Cutting the cyclononatetraenyl radical into fragments: lower bounds in the extended Hubbard model

The molecule is C₉H₉, with the SMILES [CH]1C=CC=CC=CC=C1. Its nine carbons, numbered in that order, have one π orbital each, and the nine bonds are 1–2–…–9 and 1–9. The Hamiltonian is H = −t Σ hᵢⱼ + U Σ nᵢ↑nᵢ↓ + V Σ (nᵢ − 1)(nⱼ − 1), where hᵢⱼ = Σσ (c†ᵢσ cⱼσ + h.c.) hops along a bond. Here t = 1, U = 4 and V = 1 on the bonds, so energies are in units of t.

We bound E₀, the lowest energy of this finite lattice model with nine π electrons, using interacting pieces of at most four atoms.

Bounds are rounded outwards (lower ones down, upper ones up). Gaps and percentages come from the printed numbers.

From above, the best determinant found gives −4.832 and a Lanczos vector of spin 1/2 over 15,876 determinants gives E₀ ≤ −5.903, with a hopping energy of −9.34. For a lower bound, put xᵢ = nᵢ − 1 and qᵢ = xᵢ²/2. Since Σxᵢ = 0, the on-site terms equal 4Σqᵢ, and any multiple μΣxᵢ can be subtracted. If H is cut into pieces, E₀ is at least the sum of their lowest eigenvalues, each taken over all electron numbers N and spins S (Anderson's bound).

Start with the stars (an atom and its neighbours). Each term is shared equally among those of the nine pieces that contain it. Here μ = 0. Like pieces share a row.

piece | how many | N, S | energy ≥
−(1/2)(h₁₂ + h₂₃) + (4/3)(q₁ + q₂ + q₃) + (1/2)(x₁x₂ + x₂x₃) | 9 | 3, 1/2 | −0.9554

So E₀ ≥ −9×0.9554 = −8.5986. The pieces' ground states disagree: ⟨q₁⟩ is 0.109 in {1, 2, 3} but 0.183 in {1, 2, 9} (the symmetry-averaged trial state has 0.124). Moving a little of a term to the piece where it contributes the higher energy raises the sum.

The next table tunes the shares, then adds a free-electron piece that spans the whole graph (its minimum is −Σ|one-electron levels|), and then lets overlapping pieces trade terms Sᵢ·Sⱼ, xᵢxⱼ and longer hops that cancel in the sum. Each entry has its own tuned μ.

pieces | how many | atoms in each | equal | tuned | free piece | trades | gap/hopping energy | seconds
bonds | 9 | 2 | −14.06 | −14.06 | −10.20 | −10.20 | 46% | 0.2
stars | 9 | 3 | −8.60 | −7.63 | −7.62 | −7.60 | 18% | 0.3
connected sets of four | 9 | 4 | −8.52 | −7.32 | −7.31 | −6.66 | 8.1% | 0.7

For the connected sets of four, the three steps remove 46%, 0.4% and 25% of the equal shares' gap.

Here is a whole certificate on the connected sets of four, with the shares from the column “trades” rounded. Here μ = −0.11. Copies are images under the symmetries of H. A piece's slack is its mean in the symmetry-averaged trial state less its bound.

piece | copies | N, S | energy ≥ | slack
−0.3(h₁₂ + h₃₄) + 0.02(h₁₃ + h₂₄) − 0.08h₁₄ − 0.34h₂₃ − 0.04(q₁ + q₄) + 2.04(q₂ + q₃) + 0.01(x₁ + x₄) + 0.03(x₂ + x₃) − 0.03(x₁x₂ + x₃x₄) + 1.06x₂x₃ − 0.07(S₁·S₂ + S₃·S₄) + 0.14S₂·S₃ | 9 | 4, 0 | −0.642 | 0.063
−0.06(h₁₂ + h₁₉ + h₂₃ + h₃₄ + h₄₅ + h₅₆ + h₆₇ + h₇₈ + h₈₉) − 0.04(h₁₃ + h₁₈ + h₂₄ + h₂₉ + h₃₅ + h₄₆ + h₅₇ + h₆₈ + h₇₉) + 0.08(h₁₄ + h₁₇ + h₂₅ + h₂₈ + h₃₆ + h₃₉ + h₄₇ + h₅₈ + h₆₉) + 0.03(x₁ + x₂ + x₃ + x₄ + x₅ + x₆ + x₇ + x₈ + x₉) | 1 | free | −0.914 | 0.219

So E₀ ≥ −9×0.642 − 0.914 = −6.692. The slacks of all copies add up to 0.786, which is this certificate's gap up to rounding, and 72% of that lies in the piece on {1, 2, 3, 4} and its images. The best entry in the table of all the cuts gives −6.66 ≤ E₀ ≤ −5.903.